A one-dimensional complex A₂B₂C with contact forces

The real line holds two bosons A of mass 4 and charge −1, two bosons B of mass 2 and charge 1 and one particle C of mass 1 and charge −1. H = Σpᵢ²/2mᵢ + Σgᵢⱼδ(xᵢ − xⱼ) over ten pairs (ħ = 1), with the charges' products g(AA) = 1, g(AB) = −1, g(AC) = 1, g(BB) = 1 and g(BC) = −1. Is A₂B₂C stable, and where is the bottom E of its spectrum?

Decimal bounds are rounded outwards (lower ones down, upper ones up). Percentages come from the printed bounds.

A pair of reduced mass μ has the cusp exp(−κ|x|), with κ = −μg: κ(AA) = −1 × 2 = −2, κ(AB) = 1 × 4/3 = 4/3, κ(AC) = −1 × 4/5 = −4/5, κ(BB) = −1 × 1 = −1 and κ(BC) = 1 × 2/3 = 2/3. So AB is bound at −½ × 4/3 × 1 = −2/3 and BC is bound at −½ × 2/3 × 1 = −1/3.

Hall–Post: the internal kinetic energy is the sum of the pairs' relative ones with weights (mᵢ + mⱼ)/13, and each weight divides that pair's energy. Dropping the AA, AC and BB repulsion leaves E ≥ −4 × (2/3)/(6/13) − 2 × (1/3)/(3/13) = −26/3 ≥ −8.6667.

Barta: E is at least the least Hψ/ψ of any positive ψ. The product ψ of the ten cusps cancels every δ, and decays in each gap at the rate a = Σκ of the pairs spanning it. With vᵢ = −∂ᵢ ln ψ/mᵢ, the 16 orderings up to reflection have
ordering | a | v | Hψ/ψ = −Σ½mv²
AABBC | −2/15, 56/15, 11/15, −4/15 | 1/30, −29/30, 3/2, 1/2, −4/15 | −661/150
AABCB | −2/15, 56/15, 11/15, 7/3 | 1/30, −29/30, 3/2, −8/5, 7/6 | −3043/450
AACBB | −2/15, 56/15, 20/3, 7/3 | 1/30, −29/30, −44/15, 13/6, 7/6 | −5503/450
ABABC | −2/15, −7/15, 11/15, −4/15 | 1/30, 1/6, −3/10, 1/2, −4/15 | −223/450
ABACB | −2/15, −7/15, 11/15, 7/3 | 1/30, 1/6, −3/10, −8/5, 7/6 | −1283/450
ABBAC | −2/15, −7/15, 6/5, −4/15 | 1/30, 1/6, −5/6, 11/30, −4/15 | −463/450
ABBCA | −2/15, −7/15, 6/5, −2/15 | 1/30, 1/6, −5/6, 4/3, −1/30 | −727/450
ABCAB | −2/15, −7/15, −7/15, 7/3 | 1/30, 1/6, 0, −7/10, 7/6 | −1067/450
ABCBA | −2/15, −7/15, −7/15, −2/15 | 1/30, 1/6, 0, −1/6, −1/30 | −3/50
ACABB | −2/15, 6/5, 20/3, 7/3 | 1/30, −4/3, −41/30, 13/6, 7/6 | −4807/450
ACBAB | −2/15, 6/5, −7/15, 7/3 | 1/30, −4/3, 5/6, −7/10, 7/6 | −589/150
BAABC | 7/3, −7/15, 11/15, −4/15 | −7/6, 7/10, −3/10, 1/2, −4/15 | −421/150
BAACB | 7/3, −7/15, 11/15, 7/3 | −7/6, 7/10, −3/10, −8/5, 7/6 | −2323/450
BABAC | 7/3, −7/15, 6/5, −4/15 | −7/6, 7/10, −5/6, 11/30, −4/15 | −167/50
BACAB | 7/3, −7/15, −7/15, 7/3 | −7/6, 7/10, 0, −7/10, 7/6 | −2107/450
BBAAC | 7/3, 20/3, 6/5, −4/15 | −7/6, −13/6, 41/30, 11/30, −4/15 | −4543/450
The least value, in AACBB, proves E ≥ −5503/450 ≥ −12.2289. The rate between AB and ABC is −7/15, so ψ is not normalizable and is no trial state.

The v need not be a gradient. Squaring ∂ᵢ + mᵢvᵢ proves E ≥ −max Σ½mv² whenever the separation speeds of two neighbours, before and after their exchange, add up to at least −2g: −2 for AA, 2 for AB, −2 for AC, −2 for BB and 2 for BC. The optimum rounds to this, with v reversed and negated in mirror images.
ordering | v | Σ½mv²
AABBC | 0, −0.72, 0.98, −0.02, 0.98 | 2.4778
AABCB | 0, −0.77, 0.66, −0.07, 0.93 | 2.48875
AACBB | −0.01, −0.02, −1.8, 0.93, 0 | 2.4859
ABABC | −0.76, −0.14, 0.16, 0.84, 1.05 | 2.48285
ABACB | −0.61, −0.01, 0.56, −1.1, 0.69 | 2.4526
ABBAC | −0.66, 0.41, −0.59, 0.73, 0.07 | 2.45565
ABBCA | −0.59, 0.5, −0.5, 1.55, 0.21 | 2.48565
ABCAB | −0.7, −0.06, 0.37, 0.03, 1.2 | 2.49385
ABCBA | −0.78, 0.05, 0, −0.05, 0.78 | 2.4386
ACABB | 0, −0.42, −0.64, 1.23, 0.23 | 2.4732
ACBAB | −0.25, −1.57, 0, 0.13, 1.04 | 2.47285
BAABC | −0.92, 0.46, −0.51, 0.64, 0.76 | 2.4882
BAACB | −0.93, 0.47, 0, −1.25, 0.63 | 2.48485
BABAC | −1.11, −0.18, −0.09, 0.76, 0.08 | 2.4634
BACAB | −0.91, 0.45, 0, −0.45, 0.91 | 2.4662
BBAAC | −0.21, −1.21, 0.7, 0, 0 | 2.4882
In BAABC, for instance, BA has 1.38 + 0.62 = 2 with ABABC, AA has 2 × (−0.97) = −1.94, AB has 1.15 + 0.85 = 2 with BABAC and BC has 0.12 + 1.88 = 2 with BAACB. Hence E ≥ −2.49385.

For an upper bound, let the rate in a gap depend freely on the two groups that it separates: a = 1.5 for A–AB₂C, 2.1 for B–A₂BC, 0.38 for C–A₂B₂, 3.9 for A₂–B₂C, 1.2 for AB–ABC, 2.4 for AC–AB₂, 5.2 for B₂–A₂C and 1.6 for BC–A₂B.
ordering | probability, rounded to sum to 1 | v | Σ½mv² | contacts Σga
AABBC | 0.0688 | −0.375, −0.6, 1.15, 0.61, 0.38 | 2.768 | 1.5 − 3.9 + 1.6 − 0.38 = −1.18
AABCB | 0.0124 | −0.375, −0.6, 1.15, −0.5, 1.05 | 3.551 | 1.5 − 3.9 − 1.6 − 2.1 = −6.1
AACBB | 0.0038 | −0.375, −0.6, −1.3, 1.55, 1.05 | 5.351 | 1.5 + 3.9 − 5.2 + 2.1 = 2.3
ABABC | 0.2236 | −0.375, 0.15, −0.1, 0.61, 0.38 | 0.7681 | −1.5 − 1.2 − 1.6 − 0.38 = −4.68
ABACB | 0.0405 | −0.375, 0.15, −0.1, −0.5, 1.05 | 1.551 | −1.5 − 1.2 + 1.6 − 2.1 = −3.2
ABBAC | 0.1491 | −0.375, 0.15, −0.6, 0.505, 0.38 | 1.246 | −1.5 + 1.2 − 2.4 + 0.38 = −2.32
ABBCA | 0.0378 | −0.375, 0.15, −0.6, 0.9, 0.375 | 1.350 | −1.5 + 1.2 − 2.4 + 1.5 = −1.2
ABCAB | 0.0540 | −0.375, 0.15, 0, −0.225, 1.05 | 1.508 | −1.5 − 1.2 + 1.2 − 2.1 = −3.6
ABCBA | 0.0378 | −0.375, 0.15, 0, −0.15, 0.375 | 0.6075 | −1.5 − 1.2 − 1.2 − 1.5 = −5.4
ACABB | 0.0062 | −0.375, −0.9, −0.7, 1.55, 1.05 | 5.171 | 1.5 + 2.4 − 5.2 + 2.1 = 0.8
ACBAB | 0.0270 | −0.375, −0.9, 0.6, −0.225, 1.05 | 2.250 | 1.5 − 2.4 − 1.2 − 2.1 = −4.2
BAABC | 0.1597 | −1.05, 0.225, −0.1, 0.61, 0.38 | 1.668 | −2.1 + 1.2 − 1.6 − 0.38 = −2.88
BAACB | 0.0289 | −1.05, 0.225, −0.1, −0.5, 1.05 | 2.451 | −2.1 + 1.2 + 1.6 − 2.1 = −1.4
BABAC | 0.1065 | −1.05, 0.225, −0.6, 0.505, 0.38 | 2.146 | −2.1 − 1.2 − 2.4 + 0.38 = −5.32
BACAB | 0.0193 | −1.05, 0.225, 0, −0.225, 1.05 | 2.408 | −2.1 + 1.2 + 1.2 − 2.1 = −1.8
BBAAC | 0.0246 | −1.05, −1.55, 0.7, 0.505, 0.38 | 5.067 | 2.1 − 5.2 + 2.4 + 0.38 = −0.32
The unrounded entries give E ≤ −1.6714, and sums of 3, 8 and 24 such functions, with identical particles told apart and then symmetrized, give −1.7008, −1.7837 and −1.8313 (3.6 s).

Against E ≤ −1.8313, relative gaps are 373% for Hall–Post, 568% for Barta and 35% for the unrounded v, whose bound is −2.4775 (30 ms). Dropping the AA repulsion lowers that to −2.898. Dropping the AC repulsion lowers that to −3.131. Dropping the BB repulsion lowers that to −3.101.

The same bound on the fragments gives thresholds of at least −2.1974 for C + A₂B₂, at least −1.6781 for BC + A₂B, at least −1.5410 for AB + ABC, at least −1.5295 for A + AB₂C, at least −1.4468 for B + A₂BC, at least −1.0718 for AC + AB₂, at least −0.6724 for A₂ + B₂C and 0 for B₂ + A₂C. The upper bound is not below the value for C + A₂B₂, so stability is left open.